Second-order bounds on the double occupancy of N1 in 1H-azepine

1H-Azepine, C₆H₇N, is the planar ring NH–CH–CH–CH–CH–CH–CH, numbered 1 to 7 in that order. The ring atoms lie on a circle in the yz plane, with z pointing from its centre to N1 and numbers increasing from +z towards +y, and outside bonds are radial. Its bonds, and their symmetric copies, are N1–C2 = 1.39, C2–C3 = 1.35, C3–C4 = 1.48, C4–C5 = 1.35, N–H = 1.01 and C–H = 1.09 Å. Ĥ is the Coulomb Hamiltonian of 8 π electrons (42 more are frozen) in 7 orbitals: π₁² π₂² π₃² π₄² of Hartree–Fock (RHF) in cc-pVDZ, and the 3 virtual π combinations closest to the STO-3G space. Its rounded integrals define a finite-basis problem, not the continuum one. Energies are in Eh, with totals counted from E(RHF) = −285.686 Eh. The Fock levels are π₁ −0.548 (53% on N1), π₂ −0.412 (32% each on C4 and C5), π₃ −0.385 (26% each on C3 and C6), π₄ −0.237 (20% on N1), π₅ 0.181 (21% each on C2 and C7), π₆ 0.365 (25% each on C2 and C7) and π₇ 0.421 (29% each on C4 and C5). Percentages are uncertified weights of orbitals on atoms and, below, of vectors in excitations i → a of the RHF determinant (only the largest are listed).

ψ is the lowest of 254 ¹A₁ states (in C₂v), and A is the double occupancy of N1, n↑n↓ in its atomic π orbital. Operators are projected on these states. Atomic orbitals are the valence STO-3G functions, projected on the active orbitals and Löwdin-orthogonalized. Enclose ⟨A⟩ in ψ with a width quadratic in the error of the trial states φ: configuration interaction truncated by excitation rank. A sharp floor under the second level may be used. Bounds are rounded outwards. Widths are taken from the printed bounds; other table entries, intermediate steps and diagnostics use unrounded values.

As exceptions, shares of the width and ratios quoted in the text come from the printed numbers. The bound s on the sine of φ's angle to ψ is rounded up.

On the ¹A₁ states, verified factorizations give A₋ = 0 ≤ A ≤ A₊ = 1. The second ¹A₁ level (65% π₄² → π₅²), rounded down, is β = 0.201. A verified Cholesky factorization of Ĥ − β plus a rank-one term proves that only ψ lies below it (this step needs the whole matrix, and is not timed below). Let E and a be the means in φ, r = (Ĥ − E)φ, σ = ‖r‖ and f = (A − a)φ. By Temple and Eckart, the sine of φ's angle to ψ is at most s = σ/√(σ² + (β − E)²).

For x ⊥ φ, subtracting [Ĥ, |x⟩⟨φ| − |φ⟩⟨x|] from A leaves ⟨A⟩ unchanged since ψ is an eigenstate (the hypervirial theorem). In φ, the mean becomes a′ = a − 2⟨r, x⟩ and the spread ρ = ‖f − Kx‖, where K is Ĥ − E projected off φ. Splitting ψ along and across φ then puts ⟨A⟩ between a′ ∓ 2sρ + s²(A∓ − a′ ∓ 2σ‖x‖), and solving Kx ≈ f removes the term linear in s.

CISDTQ has E = −0.0768 and σ = 0.01322, so s = 0.01322/√(0.01322² + 0.2778²) ≈ 0.0476. It has a = 0.78944, ‖f‖ = 0.4077 and ⟨r, f⟩ = 2.37×10⁻⁵. On f, K has mean 0.57061 and root mean square 0.58903, so the best multiple is x = (0.57061/0.58903²) f = 1.64 f, with ρ = 0.4077×√(1 − (0.57061/0.58903)²) ≈ 0.101. With x minimizing ρ among m vectors f, Kf, …:
m | ms | ρ | ‖x‖ | a′ | 2sρ | lower | upper
0 | – | 0.408 | 0 | 0.78944 | 0.0388 | 0.748 | 0.829
1 | 0.5 | 0.101 | 0.671 | 0.78937 | 0.00962 | 0.777 | 0.800
2 | 2 | 0.0454 | 0.733 | 0.78940 | 0.00432 | 0.783 | 0.795
4 | 3 | 0.0122 | 0.762 | 0.78939 | 0.00116 | 0.7863 | 0.7911
8 | 4 | 0.00147 | 0.767 | 0.78940 | 0.000140 | 0.7874 | 0.7901
16 | 5 | 1.78×10⁻⁵ | 0.767 | 0.78939 | 1.70×10⁻⁶ | 0.7875 | 0.7900

At m = 8 the bounds are 0.78940 − 0.000140 − 0.00226×(0.789 + 0.020) and 0.78940 + 0.000140 + 0.00226×(0.211 + 0.020). The two terms in ρ are then 10% of the width, against 96% at m = 0. The last x is 38% π₁ → π₆, 31% π₄ → π₆ and 16% π₂ → π₆, and its largest contributions to a′ − a are 2.7×10⁻⁵ (π₂ π₃² π₄² → π₅² π₆ π₇²), −2.6×10⁻⁵ (π₂² π₃ π₄² → π₅² π₆² π₇) and −2.3×10⁻⁵ (π₂² π₃² π₄² → π₅² π₆² π₇²).

Diagonalization gives 0.7894, from which these errors are counted. Each row uses the first m within 15% of its best width (before clipping to A's range), and the last column divides its width by 0.00858, the distance from RHF's 0.79798 to the uncertified true 0.78940 (A₋ or A₊ marks a bound no better than that):
φ | dimension | σ | s | error of a | of the last a′ | width at m = 0 | m used | lower | upper | relative width
RHF | 1 | 0.244 | 0.772 | 0.0086 | −0.00013 | 1.0 | 4 | A₋ | A₊ | 120
CISD | 49 | 0.0814 | 0.286 | 0.0018 | −3.2×10⁻⁶ | 0.51 | 8 | 0.71 | 0.82 | 13
CISDT | 130 | 0.0783 | 0.275 | −0.00016 | −8.5×10⁻⁵ | 0.50 | 8 | 0.719 | 0.816 | 11
CISDTQ | 218 | 0.0132 | 0.0476 | 4.9×10⁻⁵ | −1.1×10⁻⁶ | 0.081 | 8 | 0.7874 | 0.7901 | 0.31
CISDTQ5 | 247 | 0.0119 | 0.0430 | −1.1×10⁻⁵ | −2.1×10⁻⁶ | 0.073 | 8 | 0.7877 | 0.7900 | 0.27

From CISD to CISDTQ5, s falls 6.7-fold, the plain width 7.0-fold and the corrected one 48-fold. The RHF value, 0.79798, is first excluded by CISDTQ, and CISDTQ5 proves that correlation in this space lowers ⟨A⟩ by 0.0079 to 0.0103.